A local average in the hard-core lattice gas on a three-dimensional net with coordination 3 and 5

The infinite net has sites A, B, C and D in each cell (x,y,z). The bonds are A–B, A–B(0,1,0), A–B(0,0,−1), B–C, B–C(−1,0,0), C–D, C–D(0,−1,0), C–D(0,0,−1) and their translates, where a bare letter means cell 0. Each site holds n = 0 or 1 particles. The Boltzmann weight has a factor (1 − nᵢnⱼ) for each bond. Bound ⟨nᵢ⟩ on site B, averaged over the lattice's symmetries, in any periodic Gibbs state.

Bounds are rounded outwards (lower ones down, upper ones up), and the gaps between them come from the printed numbers.

Averaging over lattice symmetries keeps a state Gibbs. In a Gibbs state any finite set of free sites has Boltzmann probabilities given its boundary (the Dobrushin–Lanford–Ruelle equations), but the boundary's distribution is unknown. So any quantity's average lies between its least and greatest conditional mean, and terms that average to zero by symmetry may be added to it first. The tables give these conditional means, with one boundary state for each distinct row of means, and in each ⟨X⟩ is the wanted average. Boundary states that break an exclusion, or leave the free sites no allowed state, cannot occur and are left out.

Let site 0 = B be free, with the boundary 1 = A, 2 = A(0,−1,0), 3 = A(0,0,1), 4 = C, 5 = C(−1,0,0). Take X = n₀ and Y = (n₄ + n₅)/2. By symmetry ⟨X⟩ = ⟨Y⟩.
boundary | odds 0:1 | X | Y | X − (X − Y) | X − (1/3)(X − Y)
00000 | 1:1 | 1/2 | 0 | 0 | 1/3
00001 | 1:0 | 0 | 1/2 | 0.500 | 0.167
00011 | 1:0 | 0 | 1 | 1.000 | 1/3
00100 | 1:0 | 0 | 0 | 0 | 0
X − (X − Y) is least at 00000 and 00100, so ⟨X⟩ ≥ 0. X − (1/3)(X − Y) is greatest at 00000 and 00011, so ⟨X⟩ ≤ 1/3.

Let sites 0 = A, 1 = B and 2 = A(0,0,1) be free, with the boundary 3 = B(0,1,0), 4 = B(0,0,−1), 5 = A(0,−1,0), 6 = C, 7 = C(−1,0,0), 8 = B(0,0,1), 9 = B(0,1,1). Take X = n₁, Y = (n₆ + n₇)/2, V = n₀ and W = n₅. By symmetry ⟨X⟩ = ⟨Y⟩ and ⟨V⟩ = ⟨W⟩.
boundary | odds 000:001:010:100:101 | X | Y | V | W | X − (4/13)(X − Y) − (2/13)(V − W) | X − (1/3)(X − Y)
0000000 | 1:1:1:1:1 | 1/5 | 0 | 2/5 | 0 | 1/13 | 0.133
0000001 | 1:0:1:1:0 | 1/3 | 0 | 1/3 | 0 | 0.179 | 0.222
0000100 | 1:1:0:1:1 | 0 | 1/2 | 1/2 | 0 | 1/13 | 0.167
0001100 | 1:1:0:1:1 | 0 | 1 | 1/2 | 0 | 0.231 | 1/3
0010000 | 1:1:0:1:1 | 0 | 0 | 1/2 | 1 | 1/13 | 0
0010100 | 1:1:0:1:1 | 0 | 1/2 | 1/2 | 1 | 0.231 | 0.167
0011100 | 1:1:0:1:1 | 0 | 1 | 1/2 | 1 | 0.385 | 1/3
0100000 | 1:1:1:0:0 | 1/3 | 0 | 0 | 0 | 0.231 | 0.222
0100001 | 1:0:1:0:0 | 1/2 | 0 | 0 | 0 | 0.346 | 1/3
0100100 | 1:1:0:0:0 | 0 | 1/2 | 0 | 0 | 0.154 | 0.167
0101100 | 1:1:0:0:0 | 0 | 1 | 0 | 0 | 0.308 | 1/3
0110000 | 1:1:0:0:0 | 0 | 0 | 0 | 1 | 0.154 | 0
0110100 | 1:1:0:0:0 | 0 | 1/2 | 0 | 1 | 0.308 | 0.167
0111100 | 1:1:0:0:0 | 0 | 1 | 0 | 1 | 0.462 | 1/3
X − (4/13)(X − Y) − (2/13)(V − W) is least at 0000000, 0000100 and 0010000, so ⟨X⟩ ≥ 1/13. X − (1/3)(X − Y) is greatest at 0001100, 0011100 and three other rows, so ⟨X⟩ ≤ 1/3.

Using every such identity gives a linear program for the boundary states' probabilities. Each row below adds one set of free sites, which replaces any that it contains. Gaps are relative to |⟨nᵢ⟩|, which is 0.143 at the Monte Carlo estimate.
region added | unknowns | ⟨nᵢ⟩ ≥ | ⟨nᵢ⟩ ≤ | gap | time
each single site | 32 | 0.000 | 0.334 | 234% | 0.02 s
B(0,0,−1), A | 48 | 0.000 | 0.334 | 234% | <0.01 s
A, B | 96 | 0.090 | 0.267 | 124% | 0.03 s
A, B(0,1,0) | 144 | 0.090 | 0.215 | 87% | 0.05 s
A, B, A(0,0,1) | 144 | 0.090 | 0.213 | 86% | 0.04 s
A, A(0,1,0), B(0,1,0) | 192 | 0.090 | 0.211 | 85% | 0.05 s
A, A(0,1,0), B(0,1,0), A(0,1,1) | 192 | 0.090 | 0.211 | 85% | 0.03 s
A, B, B(0,1,0), A(0,0,1), A(0,1,1) | 832 | 0.108 | 0.205 | 68% | 0.5 s
A, B, A(0,1,0), B(0,1,0), A(0,0,1), A(0,1,1) | 1,280 | 0.109 | 0.195 | 60% | 1 s

In row 7, the range is [0.000, 0.501] from one region and its own symmetries alone, [0.090, 0.334] with identities between single sites and [0.090, 0.213] with those between pairs. The largest shifts, in total variation, that each neighbour alone can cause in a site's distribution sum to as much as 5×1/2 = 2.50, so Dobrushin's criterion does not apply. With an added weight w^(nᵢ) for each site, row 7 gives [0.097, 0.196] at w = 4/5, [0.094, 0.202] at w = 7/8, [0.086, 0.221] at w = 8/7 and [0.082, 0.229] at w = 5/4.